A conformal image of the disc, of degree 13 and with twofold symmetry

The region is the image of |z| < 1 under f = z + z³/6 + z⁵/10 + z⁷/14 + z⁹/18 + z¹¹/22 + z¹³/52. Bound the lowest eigenvalue λ of the continuum −∇² with a hard wall.

Bounds are rounded outwards (lower ones down, upper ones up). Gaps and percentages come from the printed bounds.

Here f′ = 1 + z²/2 + z⁴/2 + z⁶/2 + z⁸/2 + z¹⁰/2 + z¹²/4. As (1 − z²)f′ = 1 − z²/2 − z¹²/4 − z¹⁴/4 has a positive real part, f is close-to-convex and so one-to-one (Kaplan). Pulled back to the disc, with z = r exp(iθ), the problem is −∇²ψ = λ|f′|²ψ. The area is π(1 + 1/12 + 1/20 + 1/28 + 1/36 + 1/44 + 1/208) ≤ 1.22437π, so with j = 2.4048255…, Faber–Krahn gives λ ≥ j²/1.22437 ≥ 4.723. The trial state 1 − r² gives λ ≤ 1/(1/6 + 1/240 + 1/840 + 1/2016 + 1/3960 + 1/6864 + 1/43680) ≤ 5.783. The torsion function solves −∇²w₁ = |f′|² term by term:

source | term of w₁ | ∫source×w₁/π
1 | (1 − r²)/4 | 0.134662
r⁴/4 | (1 − r⁶)/144 | 0.005791
r⁸/4 | (1 − r¹⁰)/400 | 0.002359
r¹²/4 | (1 − r¹⁴)/784 | 0.001279
r¹⁶/4 | (1 − r¹⁸)/1296 | 0.000803
r²⁰/4 | (1 − r²²)/1936 | 0.000551
r²⁴/16 | (1 − r²⁶)/10816 | 0.000100
r² × cos 2θ | (r² − r⁴)/12 × cos 2θ | 0.004985
r⁶/2 × cos 2θ | (r² − r⁸)/120 × cos 2θ | 0.001053
r¹⁰/2 × cos 2θ | (r² − r¹²)/280 × cos 2θ | 0.000585
r¹⁴/2 × cos 2θ | (r² − r¹⁶)/504 × cos 2θ | 0.000373
r¹⁸/2 × cos 2θ | (r² − r²⁰)/792 × cos 2θ | 0.000259
r²²/4 × cos 2θ | (r² − r²⁴)/2288 × cos 2θ | 0.000095
r⁴ × cos 4θ | (r⁴ − r⁶)/20 × cos 4θ | 0.001324
r⁸/2 × cos 4θ | (r⁴ − r¹⁰)/168 × cos 4θ | 0.000368
r¹²/2 × cos 4θ | (r⁴ − r¹⁴)/360 × cos 4θ | 0.000235
r¹⁶/2 × cos 4θ | (r⁴ − r¹⁸)/616 × cos 4θ | 0.000163
r²⁰/4 × cos 4θ | (r⁴ − r²²)/1872 × cos 4θ | 0.000060
r⁶ × cos 6θ | (r⁶ − r⁸)/28 × cos 6θ | 0.000510
r¹⁰/2 × cos 6θ | (r⁶ − r¹²)/216 × cos 6θ | 0.000162
r¹⁴/2 × cos 6θ | (r⁶ − r¹⁶)/440 × cos 6θ | 0.000112
r¹⁸/4 × cos 6θ | (r⁶ − r²⁰)/1456 × cos 6θ | 0.000041
r⁸ × cos 8θ | (r⁸ − r¹⁰)/36 × cos 8θ | 0.000226
r¹²/2 × cos 8θ | (r⁸ − r¹⁴)/264 × cos 8θ | 0.000078
r¹⁶/4 × cos 8θ | (r⁸ − r¹⁸)/1040 × cos 8θ | 0.000028
r¹⁰ × cos 10θ | (r¹⁰ − r¹²)/44 × cos 10θ | 0.000102
r¹⁴/4 × cos 10θ | (r¹⁰ − r¹⁶)/624 × cos 10θ | 0.000018
r¹²/2 × cos 12θ | (r¹² − r¹⁴)/104 × cos 12θ | 0.000013

The last column adds up to m₁ ≤ 0.15634. The disc with the same torsional rigidity πm₁ has a lower level (Kohler-Jobin), so λ ≥ j²/√(8m₁) ≥ 5.1711. Iterate −∇²wₙ₊₁ = |f′|²wₙ exactly, with mₙ = ∫|f′|²wₙ/π and m₀ = area/π. Then wₙ has the energy m₂ₙ₋₁/m₂ₙ, an upper bound, and the variance m₂ₙ₋₂/m₂ₙ − (m₂ₙ₋₁/m₂ₙ)². From below, Payne–Rayner's (∫ψ)² ≥ (4π/λ)∫ψ² gives λ²ⁿ⁺¹ ≥ 4/m₂ₙ, and Temple can use λ₂ ≥ 9.44, twice Faber–Krahn's bound (Krahn–Szegő).

n | m₂ₙ₋₁ | m₂ₙ | variance | Payne–Rayner | Temple | upper | Temple's gap/upper | time so far
1 | 0.156339 | 0.0269826 | 11.805 | 5.2924 | 2.556 | 5.795 | 56% | 10 ms
2 | 0.00484005 | 0.000875455 | 0.256 | 5.3946 | 5.463 | 5.529 | 1.2% | 60 ms
3 | 0.000158696 | 2.87854×10⁻⁵ | 0.0192 | 5.4287 | 5.5081 | 5.51308 | 0.090% | 0.2 s

The best mixtures of the first two, three and four iterates put λ in [5.480, 5.517], [5.51103, 5.51158] and [5.511533, 5.511537]. Against the last upper bound, Faber–Krahn is 14% too low, and Kohler-Jobin 6.2%.